Kerr modes with pair creation on a graph of five sites and six bonds

The a are boson annihilation operators, with no limit on the numbers n = a†a. Enclose the lowest eigenvalue E₀ of
  (a) H = −8a₁†a₁ + 4a₂†a₂ − 8a₃†a₃ − 8a₄†a₄ + 4a₅†a₅ + a₁†²a₁² + a₂†²a₂² + a₃†²a₃² + a₄†²a₄² + a₅†²a₅² − (8a₁ + 12a₂ + 8a₃ + 8a₄ + 2a₅ + 4a₁a₂ + 6a₁a₃ + 6a₂a₃ + 4a₂a₄ + 6a₃a₄ + 6a₃a₅ + h.c.)
  (b) H = a₁†a₁ − 8a₂†a₂ − 8a₃†a₃ + a₄†a₄ − 2a₅†a₅ + a₁†²a₁² + a₂†²a₂² + a₃†²a₃² + a₄†²a₄² + a₅†²a₅² − (12a₁ + 12a₂ + 12a₃ + 12a₄ + 2a₅ + 6a₁a₂ + 6a₁a₃ + 6a₂a₃ + 6a₂a₄ + 6a₃a₄ + 6a₃a₅ + h.c.)
  (c) H = −4a₃†a₃ − 2a₄†a₄ + 2a₁†²a₁² + a₂†²a₂² + 2a₃†²a₃² + a₄†²a₄² + 3a₅†²a₅² − (6a₁ + 6a₂ + 12a₃ + 12a₄ + 12a₅ + 3a₁a₂ + 6a₁a₃ + 3a₂a₃ + 2a₂a₄ + 3a₃a₄ + 6a₃a₅ + h.c.)

Bounds are rounded outwards (lower ones down, upper ones up). Percentages come from the rounded numbers as printed.

(a) With |A|² = A†A, put each term that changes the n's into a square:
  4|a₁ − a₂†|² = 4 + 4a₁†a₁ + 4a₂†a₂ − (4a₁a₂ + h.c.)
  (3/10)|5a₁ − 4a₃†|² = 24/5 + (15/2)a₁†a₁ + (24/5)a₃†a₃ − (6a₁a₃ + h.c.)
  (1/2)|4a₂ − 3a₃†|² = 9/2 + 8a₂†a₂ + (9/2)a₃†a₃ − (6a₂a₃ + h.c.)
  4|a₂ − a₄†|² = 4 + 4a₂†a₂ + 4a₄†a₄ − (4a₂a₄ + h.c.)
  6|a₃ − a₄†|² = 6 + 6a₃†a₃ + 6a₄†a₄ − (6a₃a₄ + h.c.)
  |2a₃ − 3a₅†|² = 9 + 4a₃†a₃ + 9a₅†a₅ − (6a₃a₅ + h.c.)
  (8/3)|−3 + a₁|² = 24 + (8/3)a₁†a₁ − (8a₁ + h.c.)
  4|−3 + a₂|² = 36 + 4a₂†a₂ − (12a₂ + h.c.)
  2|−4 + a₃|² = 32 + 2a₃†a₃ − (8a₃ + h.c.)
  (8/3)|−3 + a₄|² = 24 + (8/3)a₄†a₄ − (8a₄ + h.c.)
  |−2 + a₅|² = 4 + a₅†a₅ − (2a₅ + h.c.)
Since a†²a² = n(n − 1), what is left is −1523/10 and a function of each whole number n:
  n₁(n₁ − 1) − (133/6)n₁ ≥ −134, at n₁ = 12
  n₂(n₂ − 1) − 16n₂ ≥ −72, at n₂ = 8
  n₃(n₃ − 1) − (293/10)n₃ ≥ −459/2, at n₃ = 15
  n₄(n₄ − 1) − (62/3)n₄ ≥ −352/3, at n₄ = 11
  n₅(n₅ − 1) − 6n₅ ≥ −12, at n₅ = 3
The squares are nonnegative, so adding all this gives E₀ ≥ −717.1334.

For an upper bound, take coherent states with α = (3.2, 3, 3.8, 3.2, 2), which replace each a and a† by its α. Then ⟨H⟩ = −8·10.24 + 4·9 − 8·14.44 − 8·10.24 + 4·4 + 104.8576 + 81 + 208.5136 + 104.8576 + 16 − 16·3.2 − 24·3 − 16·3.8 − 16·3.2 − 4·2 − 8·9.6 − 12·12.16 − 12·11.4 − 8·9.6 − 12·12.16 − 12·7.6 = −628.7712.

Hence −717.1334 ≤ E₀ ≤ −628.7712, a gap of 14% of the trial energy's depth below the vacuum (at 0).

(b) Take
  (1/2)|4a₁ − 3a₂†|² = 9/2 + 8a₁†a₁ + (9/2)a₂†a₂ − (6a₁a₂ + h.c.)
  (1/2)|4a₁ − 3a₃†|² = 9/2 + 8a₁†a₁ + (9/2)a₃†a₃ − (6a₁a₃ + h.c.)
  6|a₂ − a₃†|² = 6 + 6a₂†a₂ + 6a₃†a₃ − (6a₂a₃ + h.c.)
  6|a₂ − a₄†|² = 6 + 6a₂†a₂ + 6a₄†a₄ − (6a₂a₄ + h.c.)
  (1/2)|3a₃ − 4a₄†|² = 8 + (9/2)a₃†a₃ + 8a₄†a₄ − (6a₃a₄ + h.c.)
  |2a₃ − 3a₅†|² = 9 + 4a₃†a₃ + 9a₅†a₅ − (6a₃a₅ + h.c.)
  4|−3 + a₁|² = 36 + 4a₁†a₁ − (12a₁ + h.c.)
  3|−4 + a₂|² = 48 + 3a₂†a₂ − (12a₂ + h.c.)
  3|−4 + a₃|² = 48 + 3a₃†a₃ − (12a₃ + h.c.)
  4|−3 + a₄|² = 36 + 4a₄†a₄ − (12a₄ + h.c.)
  |−2 + a₅|² = 4 + a₅†a₅ − (2a₅ + h.c.)
What is left is −210 and
  n₁(n₁ − 1) − 19n₁ ≥ −100, at n₁ = 10
  n₂(n₂ − 1) − (55/2)n₂ ≥ −203, at n₂ = 14
  n₃(n₃ − 1) − 30n₃ ≥ −240, at n₃ = 15
  n₄(n₄ − 1) − 17n₄ ≥ −81, at n₄ = 9
  n₅(n₅ − 1) − 12n₅ ≥ −42, at n₅ = 6
So E₀ ≥ −876.

For an upper bound, take coherent states with α = (3, 3.5, 4, 3, 2.5). Then ⟨H⟩ = 9 − 8·12.25 − 8·16 + 9 − 2·6.25 + 81 + 150.0625 + 256 + 81 + 39.0625 − 24·3 − 24·3.5 − 24·4 − 24·3 − 4·2.5 − 12·10.5 − 12·12 − 12·14 − 12·10.5 − 12·12 − 12·10 = −775.375.

Hence −876 ≤ E₀ ≤ −775.375, a gap of 13% of the trial energy's depth below the vacuum (at 0).

(c) Take
  (1/2)|3a₁ − 2a₂†|² = 2 + (9/2)a₁†a₁ + 2a₂†a₂ − (3a₁a₂ + h.c.)
  (1/2)|4a₁ − 3a₃†|² = 9/2 + 8a₁†a₁ + (9/2)a₃†a₃ − (6a₁a₃ + h.c.)
  3|a₂ − a₃†|² = 3 + 3a₂†a₂ + 3a₃†a₃ − (3a₂a₃ + h.c.)
  2|a₂ − a₄†|² = 2 + 2a₂†a₂ + 2a₄†a₄ − (2a₂a₄ + h.c.)
  3|a₃ − a₄†|² = 3 + 3a₃†a₃ + 3a₄†a₄ − (3a₃a₄ + h.c.)
  (1/2)|3a₃ − 4a₅†|² = 8 + (9/2)a₃†a₃ + 8a₅†a₅ − (6a₃a₅ + h.c.)
  3|−2 + a₁|² = 12 + 3a₁†a₁ − (6a₁ + h.c.)
  3|−2 + a₂|² = 12 + 3a₂†a₂ − (6a₂ + h.c.)
  (6/5)|−5 + 2a₃|² = 30 + (24/5)a₃†a₃ − (12a₃ + h.c.)
  (6/5)|−5 + 2a₄|² = 30 + (24/5)a₄†a₄ − (12a₄ + h.c.)
  6|−2 + a₅|² = 24 + 6a₅†a₅ − (12a₅ + h.c.)
What is left is −261/2 and
  2n₁(n₁ − 1) − (31/2)n₁ ≥ −38, at n₁ = 4
  n₂(n₂ − 1) − 10n₂ ≥ −30, at n₂ = 5
  2n₃(n₃ − 1) − (119/5)n₃ ≥ −414/5, at n₃ = 6
  n₄(n₄ − 1) − (59/5)n₄ ≥ −204/5, at n₄ = 6
  3n₅(n₅ − 1) − 14n₅ ≥ −24, at n₅ = 3
So E₀ ≥ −3461/10 = −346.1.

For an upper bound, take coherent states with α = (2, 2.5, 2.5, 2.5, 1.5). Then ⟨H⟩ = −4·6.25 − 2·6.25 + 2·16 + 39.0625 + 2·39.0625 + 39.0625 + 3·5.0625 − 12·2 − 12·2.5 − 24·2.5 − 24·2.5 − 24·1.5 − 6·5 − 12·5 − 6·6.25 − 4·6.25 − 6·6.25 − 12·3.75 = −279.0625.

Hence −346.1 ≤ E₀ ≤ −279.0625, a gap of 24% of the trial energy's depth below the vacuum (at 0).